Making a bootstrap see the offset charge of two capacitively coupled Josephson junctions

Superconducting islands 1 and 2 and the ground, 0, are joined by the junctions 1–0 and 1–2 (area 0.5). A junction of the default area, 1, has capacitance C and Josephson energy 1, in units of e²/2C. A further capacitance 0.5C joins 2–0. H = 4(n − g)ᵀc⁻¹(n − g) + V, where c is the capacitance matrix in units of C, nⱼ = −i ∂/∂φⱼ counts Cooper pairs, with no cut-off, the offset charges are g = (0.4, 0.5), and
  V = −cos φ₁ − 0.5 cos(φ₁ − φ₂).
Bound the ground energy E₀.

Bounds, including those on the charging energy, ε and the shift, are rounded outwards (lower ones down, upper ones up). Gaps and percentages come from the printed numbers.

Here c = [1.5, −0.5; −0.5, 1], so the charging energy at g = 0 is 3.2n₁² + 3.2n₁n₂ + 4.8n₂². With the offsets it is 3.2n₁² + 3.2n₁n₂ + 4.8n₂² − 4.16n₁ − 6.08n₂ + 2.352. With uⱼ = exp(iφⱼ), n − g has the same commutators as n, so squares alone can't prove more than the ground energy at g = 0. But charges are integers, which makes each of these products P nonnegative:
  n₁(n₁ − 1), n₂(n₂ − 1), (n₁ + n₂)(n₁ + n₂ − 1), (n₁ − n₂)(n₁ − n₂ + 1)

Subtracting
  0.6n₁(n₁ − 1) + 3.4n₂(n₂ − 1)
leaves the charging energy 2.6n₁² + 3.2n₁n₂ + 1.4n₂² − 3.56n₁ − 2.68n₂ + 2.352, which is at least 0.9893 for all real n. Its offset can only raise the energy, so E₀ ≥ 0.9893 + min ε, where ε is the local energy of any exp F under 2.6n₁² + 3.2n₁n₂ + 1.4n₂² + V. Take
  F = 0.27 cos φ₁ + 0.31 cos(φ₁ − φ₂)
  ∂₁F = −0.27 sin φ₁ − 0.31 sin(φ₁ − φ₂)
  ∂₂F = 0.31 sin(φ₁ − φ₂)
  ε = −0.13321 − 0.298 cos φ₁ − 0.0837 cos φ₂ + 0.09477 cos 2φ₁ − 0.252 cos(φ₁ − φ₂) + 0.0837 cos(2φ₁ − φ₂) + 0.03844 cos(2φ₁ − 2φ₂)
A sum of squares proves ε ≥ −0.62, so E₀ ≥ 0.3693. With more harmonics,
  F = 0.31 cos φ₁ + 0.1 cos φ₂ − 0.01 cos 2φ₁ + 0.5 cos(φ₁ − φ₂) − 0.01 cos(2φ₁ − φ₂) − 0.02 cos(2φ₁ − 2φ₂)
  ε = −0.23336 − 0.15888 cos φ₁ − 0.01644 cos φ₂ + 0.01913 cos 2φ₁ + 0.0596 cos(φ₁ + φ₂) − 0.12244 cos(φ₁ − φ₂) + 0.0062 cos 2φ₂ − 0.01612 cos 3φ₁ − 0.0032 cos(2φ₁ + φ₂) + 0.1034 cos(2φ₁ − φ₂) + 0.0024 cos(φ₁ − 2φ₂) + 0.00052 cos 4φ₁ − 0.02116 cos(3φ₁ − φ₂) + 0.0378 cos(2φ₁ − 2φ₂) + 0.00072 cos(4φ₁ − φ₂) − 0.0214 cos(3φ₁ − 2φ₂) + 0.0008 cos(2φ₁ − 3φ₂) + 0.00107 cos(4φ₁ − 2φ₂) − 0.016 cos(3φ₁ − 3φ₂) + 0.00072 cos(4φ₁ − 3φ₂) + 0.00064 cos(4φ₁ − 4φ₂)
Now ε ≥ −0.43, so E₀ ≥ 0.5593. On the charge states (−1, 1), (0, 0), (0, 1), (1, 0), (1, 1),
  H = [5.232, −0.25, −0.5, 0, 0; −0.25, 2.352, 0, −0.5, 0; −0.5, 0, 1.072, −0.25, −0.5; 0, −0.5, −0.25, 1.392, 0; 0, 0, −0.5, 0, 3.312],
and the vector (0.12, 0.2, 1, 0.56, 0.2) gives E₀ ≤ 0.772.

Level L imposes ⟨O†O⟩ ≥ 0 on products of up to L of V's exponentials, or up to L − 1 and one charge, and ⟨O†PO⟩ ≥ 0 on products of up to L − 1. The duals are checked exactly. The gap is the distance to the best upper bound, relative to the shift E₀(g) − E₀(0) ≈ 0.926.

L | free moments | lower bound without P | with P | gap | seconds
1 | 15 | −0.31 | 0.48 | 0.29 | 0.03
2 | 67 | −0.1790 | 0.7350 | 0.016 | 0.1
3 | 167 | −0.17643 | 0.74922 | 7.1×10⁻⁴ | 2
4 | 315 | −0.176381 | 0.749825 | 5.2×10⁻⁵ | 16

A trial state with all |nⱼ| ≤ 15 gives E₀ ≤ 0.749873. At g = 0, the last bound without P and a similar trial state put E₀(0) in [−0.176381, −0.176379], so the shift lies in [0.926204, 0.926254]. At level 2 the heaviest term with P is about 2.8 O†PO, with P = n₂(n₂ − 1) and O ≈ 1 − 0.1u₁ + 0.2u₁⁻¹, rounded to tenths and without any smaller terms.

kept at level 2 (selected cases) | lower bound | part of the full gain
no P | −0.1790 | 0%
only ⟨P⟩ ≥ 0 | 0.6500 | 90.7%
only single islands' P | 0.7220 | 98.6%
only P = n₁(n₁ − 1) | 0.1272 | 33.5%
only P = n₂(n₂ − 1) | 0.6645 | 92.3%
only P = (n₁ + n₂)(n₁ + n₂ − 1) | −0.1574 | 2.4%
everything | 0.7350 | 100%

The last optimum without P has ⟨n⟩ = g, and its least ⟨P⟩ is ⟨n₂(n₂ − 1)⟩ = −0.24, which no integer charge allows.

As the first offset varies:

g₁ | E₀, from level 2 and a trial state
0 | [0.830, 0.850]
0.1 | [0.794, 0.812]
0.2 | [0.747, 0.763]
0.3 | [0.728, 0.744]